38 particles with the Riesz repulsion 1/r⁶ in a periodic 2D cell

38 identical classical particles lie in a periodic cell of area 38, which is a 60° rhombus. They and their images interact by v(r) = 1/r⁶. Enclose e₀, the least value of the energy per particle e.

Bounds, including those on the frustration, are rounded outwards (lower ones down, upper ones up). Gaps come from the printed bounds.

The edges are 6.624, 6.624, and the wave exp(2πik·x) with indices (n₁ n₂) has k² = q/32.909, where q = n₁² + n₂² − n₁n₂. Take Ewald's split v = s + w with s = ∫ exp(−τr²) τ² dτ/Γ(3) over τ > π, and let a hat denote the Fourier transform. Then e = b + ½ Σ s(r) + ½ Σ m ŵ(k). The first sum is over a particle's partners and images, averaged over particles, and the second over k ≠ 0, with m = |Σ exp(2πik·x)|²/1444. The constant is b = [ŵ(0) − w(0)]/2 = 1.29193. Both sums are nonnegative, so e₀ ≥ 1.291.

A Bravais lattice fits if its reciprocal basis has integer indices with determinant ±38. The best found are:
basis | q | first three r (partners) | ½ Σ s | ½ Σ m ŵ | e, at most
(1 6) (7 4) | 31, 37 | 0.971 (2), 1.06 (2), 1.257 (2) | 0.7721 | 0.2338 | 2.2979
(6 4) (1 7) | 28, 43 | 0.922 (2), 1.143 (2), 1.22 (2) | 0.9594 | 0.2627 | 2.515
(4 −2) (5 7) | 28, 39 | 0.922 (2), 1.089 (2), 1.361 (2) | 0.9952 | 0.2709 | 2.559
(1 5) (8 2) | 21, 52 | 0.799 (2), 1.257 (2), 1.427 (2) | 2.64 | 0.48 | 4.42
The best of 304 numerical descents is lower by 0.1459. A particle's nearest partners average 0.16 at 0.94, 0.32 at 0.97, 0.32 at 1.01–1.02, 4.26 at 1.03–1.11, 0.32 at 1.15 and 0.32 at 1.18, and its verified energy gives e₀ ≤ 2.1520.

Following Delsarte and Yudin, move a function g(x) = Σ g_k cos(2πk·x)/38 from the first sum to the second. Both stay nonnegative if g lies below s summed over images and g_k ≥ −ŵ(k), and the bound rises by [g₀ − g(0)]/2. Linear programs find g, and Taylor bounds on boxes prove the inequality. Gaps are relative to the 0.860 between b and the upper bound. Unused waves have g_k = 0, so their ½ Σ m ŵ is dropped, which is listed for the best trial on the same scale. The relaxed (dual) optimum can give an unused wave an impossible m ≤ −0.002, and the first with k² < 5.5 is named.
q up to | waves | lower bound | gap | dropped | violated | seconds
9 | 36 | 1.374 | 90% | 24% | m(4 2) = −0.24 | 0.2
21 | 84 | 1.783 | 43% | 24% | m(5 5) = −0.34 | 0.2
36 | 126 | 1.856 | 34% | 21% | m(7 7) = −0.025 | 0.2
73 | 264 | 2.0656 | 10% | under 0.1% | m(10 6) = −0.079 | 0.4
109 | 396 | 2.0725 | 9.2% | under 0.1% | m(12 8) = −0.0047 | 0.5
163 | 594 | 2.0727 | 9.2% | under 0.1% | – | 0.6
So 2.0727 ≤ e₀ ≤ 2.1520.

Some waves of the best certificate, with m averaged over those related by symmetry (uncertified; 0 means zero within the solvers' tolerance):
indices | number | q | k | ŵ | ŵ + g_k | m, relaxed | m, trial
(1 1) | 6 | 1 | 0.174 | 6.50 | 10.7 | 0 | 9×10⁻⁷
(2 1) | 6 | 3 | 0.302 | 4.75 | 8.08 | 0 | 5×10⁻⁵
(2 2) | 6 | 4 | 0.349 | 4.10 | 7.05 | 0 | 6×10⁻⁶
(4 3) | 12 | 13 | 0.629 | 1.23 | 1.99 | 0 | 3×10⁻⁵
(4 4) | 6 | 16 | 0.697 | 0.849 | 1.25 | 0 | 1×10⁻⁵
(5 3) | 12 | 19 | 0.760 | 0.590 | 0.759 | 0 | 0.00041
(5 4) | 12 | 21 | 0.799 | 0.464 | 0.521 | 0 | 3×10⁻⁵
(5 5) | 6 | 25 | 0.872 | 0.290 | 0.223 | 0 | 0.0016
(6 3) | 6 | 27 | 0.906 | 0.230 | 0.144 | 0 | 0.0015
(6 4) | 12 | 28 | 0.922 | 0.205 | 0.108 | 0 | 0.0017
(6 5) | 12 | 31 | 0.971 | 0.145 | 0.038 | 0 | 0.015
(6 6) | 6 | 36 | 1.046 | 0.0826 | 0 | 0.083 | 0.025
(7 4) | 12 | 37 | 1.060 | 0.0738 | 0 | 0.17 | 0.37
(7 5) | 12 | 39 | 1.089 | 0.0591 | 0 | 0.29 | 0.021
(7 6) | 12 | 43 | 1.143 | 0.0379 | 0.010 | 0 | 0.012
(8 4) | 6 | 48 | 1.208 | 0.0219 | 0.020 | 0 | 0.042
(7 7) | 6 | 49 | 1.220 | 0.0196 | 0.031 | 0 | 0.0071
(8 5) | 12 | 49 | 1.220 | 0.0196 | 0.024 | 0 | 0.023
(8 6) | 12 | 52 | 1.257 | 0.0142 | 0.034 | 0 | 0.0070
(8 7) | 12 | 57 | 1.316 | 0.00826 | 0.043 | 0 | 0.0026
Over all waves, and from unrounded values, the trial's ½ Σ (ŵ + g_k) m is 37% of the gap, with 4% from (6 5), and its pairs' s − g is the rest.

The infinite triangular crystal has e = 2.07063. This cell provably frustrates it, by between 0.0020 and 0.082 per particle.